Ground state of 20 particles with the Coulomb repulsion 1/r in a 3D harmonic trap

20 identical classical particles move in 3 dimensions, each with the energy U = ρ²/2 at distance ρ from the centre. Each of the 190 pairs adds v = 1/r, with r the straight-line distance. Enclose the lowest energy E₀ over all configurations.

Bounds are rounded outwards (lower ones down, upper ones up). Gaps come from the printed bounds, and shares of the gap are rounded so that they add up.

The tangent in r² at r = 2.72 gives v ≥ 0.55147 − 0.024847r² (rounded outwards). As Σ_pairs r² ≤ 20 Σρ², each particle is left with U − 0.49694ρ² ≥ 0, and E₀ ≥ 104.7.

The best of 600 numerical descents (point group C2v), with its particles grouped by ρ, and with distances and energies from the unrounded positions:
particles | ρ | nearest r | ΣU | Σv within
1 | 0.0002 | 1.997 | 2×10⁻⁸ | 0
19 | 2 to 2.02 | 1.53 to 1.71 | 38.347 | 67.237
Pairs between rows add 9.457. The total, verified and rounded up, gives E₀ ≤ 115.042.

Let K(x, x′) = Σ_m K_m(ρ, ρ′) P_m(cos γ), with Legendre polynomials of the angle γ at the centre. If each K_m is a positive semidefinite form in a few functions of ρ, then Σ_ij K, with i = j included, is a sum of squares. Subtracting it and sharing the one-body terms among the pairs gives E₀ ≥ 190 min [v − 2K(x, x′) + W(x) + W(x′)] with W = [U − K(x, x)]/19. With functions adapted to the trial configuration above, a semidefinite program picks K at sampled positions, and the minimum is then bounded rigorously on small cells, and far out by the growth of U. Its dual, the relaxed optimum, is a pair distribution that no configuration need have. The table gives its (uncertified) particle count and mean ρ in zones cut midway between the rows above. Gaps are relative to 20a|v′(a)| = 12.8, with a = 1.56 the median nearest distance.
functions for m = 0, 1, … | relaxed optimum | lower bound | gap | seconds
3 1 1 1 | 1.14 at 0.9, 18.86 at 1.85 | 111.19 | 30% | 5.1
4 2 2 1 1 | 0.24 at 0.05, 19.76 at 1.94 | 114.239 | 6.3% | 7.0
4 3 2 2 1 1 1 | 1.1 at 0.19, 18.9 at 2 | 114.803 | 1.9% | 6.1
5 4 3 3 2 2 2 1 1 | 1.01 at 0.02, 18.99 at 2.01 | 114.939 | 0.80% | 5.6
6 4 4 3 3 3 2 2 1 1 1 0 1 | 1.01 at 0.02, 18.99 at 2.01 | 114.948 | 0.73% | 6.1

A harmonic costs nothing on a thin shell where its own sum vanishes. On the trial's largest row, the unrounded angles give Σ_ij P_m(cos γ) = 9×10⁻⁸, 0.03, 0.06, 0.25, 0.31, 2.76, 39.5, 68.62, 14.24, 2.9, 4.62, 6.58 for m = 1 to 12. Of the best kernel's gap of 0.094 (with shares from unrounded values), 34% is the trial's Σ_ij K, led by m = 4 (9%), m = 6 (9%), m = 9 (4%) and m = 5 (4%). Passing from sampled positions to whole cells loses 4%, and the rest is pairs above the minimum.

The number n of particles with ρ < 1 is 1 in the trial and 1.01 in the best kernel's relaxed optimum. Once n is fixed, pairs with two, one or no particles there can have separate minima. For n = 1 a new kernel gives 19 × 0.603511 + 171 × 0.605107 ≥ 114.940. One more kernel is made for n = 0 and one for n = 2 to 20 together (19 s in all), and each n takes the best bound from any kernel, the earlier ones included:
n | E, at least
0 | 115.145
1 | 114.948
2 | 115.026
3 | 115.158
4 to 20 | 115.306
Bounds above 115.042 rule out all but n = 1 and 2 for a ground state. In all, 114.948 ≤ E₀ ≤ 115.042, a gap of 0.73% against the tangent's 81%.